Random isotopes in a harmonic simple orthorhombic lattice: the zero-point energy

Atoms of mass 1 on the infinite simple orthorhombic lattice have one displacement x each. A site has 2 a-axis bonds, 2 b-axis bonds and 2 c-axis bonds. A bond costs ½K(x_i − x_j)², with K = 2 (a-axis), 1 (b-axis) and 1 (c-axis), and each site has a tether x². Independently, with probability 1/2, each atom has its mass multiplied by 1/4.
Bound the quantum ground-state energy per atom, e, with ħ = 1.

Bounds and ranges, including those in percent, are rounded outwards (lower ends down, upper ends up). Gaps and other percentages come from the printed bounds.

Let ξ = 1 or 4 be the factor on an atom's inverse mass, so that ξ_k = ⟨ξᵏ⟩ = 5/2, 17/2, 65/2, 257/2, 1025/2. With D the force-constant matrix in mass-weighted coordinates, e = ½ tr √D per atom. This is 1.55488 to 1.55489 if every ξ = 1, and 3.10976 to 3.10977 if every ξ = 4. It is jointly concave in the ξ's and, as a trace norm, jointly convex in their square roots. By Jensen's inequality, the uniform crystal with ξ = 5/2 gives e ≤ 2.459, and that with ξ = 9/4 = ⟨√ξ⟩² gives e ≥ 2.332. The latter is also the energy of two pure domains, up to rounding.

At most μ₀ = 1 mode per atom can have ω > 0. The moments μ_k = tr Dᵏ per atom are sums over closed walks on the atoms. Staying has the weight 10/m, and stepping along a bond −K/m. Using one atom j times brings a factor ξ_j:
μ₁ = 10ξ₁ = 25
μ₂ = 100ξ₂ + 12ξ₁² = 925
μ₃ = 1000ξ₃ + 360ξ₁ξ₂ = 40150
μ₄ = 10000ξ₄ + 4800ξ₁ξ₃ + 2436ξ₂² + 216ξ₁²ξ₂ + 72ξ₁⁴ = 3730577/2
μ₅ = 100000ξ₅ + 60000ξ₁ξ₄ + 61800ξ₂ξ₃ + 5400ξ₁²ξ₃ + 5400ξ₁ξ₂² + 3600ξ₁³ξ₂ = 90147625

Now 2e sums ω over the modes, and μ_k sums ω²ᵏ. By Hölder's inequality, e ≤ ½√(μ₀μ₁) ≤ 2.5000 and e ≥ ½√(μ₁³/μ₂) ≥ 2.0549. Polynomials that are nonnegative for ω ≥ 0 and have no odd power beyond ω, summed over the modes, do better:
(ω − 3)²(ω − 7)²(ω² + 20ω + 121) = ω⁶ − 137ω⁴ + 9223ω² − 42000ω + 53361 ≥ 0, so 84000e ≤ 53361μ₀ + 9223μ₁ − 137μ₂ + μ₃, or e ≤ 2.3496.
ω(ω − 4)²(ω − 7)²(149ω³ + 3278ω² + 25589ω + 74536) = 149ω⁸ − 20154ω⁶ + 987029ω⁴ − 25852400ω² + 58436224ω ≥ 0, so 116872448e ≥ 25852400μ₁ − 987029μ₂ + 20154μ₃ − 149μ₄, or e ≥ 2.2636.

Such polynomials with n double roots need the moments up to μ_2n, and the best roots are Gauss nodes. The moments are exact, from an expansion in the fluctuations of ξ with the listed number of terms.
n | μ_2n/μ_(2n−1) | terms | e ≥ | e ≤ | gap/upper bound | seconds from n − 1 to n
2 | 46.5 | 1094 | 2.2639 | 2.3471 | 3.5% | 0.006
3 | 49.7 | 9290 | 2.3207 | 2.3369 | 0.69% | 0.02
4 | 51.9 | 73642 | 2.3297 | 2.3354 | 0.24% | 0.3
5 | 53.6 | 565144 | 2.33271 | 2.33481 | 0.090% | 2
In all, 2.33271 ≤ e ≤ 2.33481.

The random mixture lies 0.01% to 0.11% above two pure domains, so zero-point motion strictly favours demixing. At other probabilities, with n = 4 or the domains for the lower bound:
probability | μ₁ | μ₂ | e ≥ | e ≤ | excess over domains
0.1 | 13 | 270.28 | 1.71036 (domains) | 1.71166 | at most 0.076%
0.25 | 17.5 | 511.75 | 1.94360 (domains) | 1.94590 | at most 0.12%
0.75 | 32.5 | 1351.75 | 2.72104 (domains) | 2.72319 | at most 0.080%
0.9 | 37 | 1614.28 | 2.95427 (domains) | 2.95539 | at most 0.038%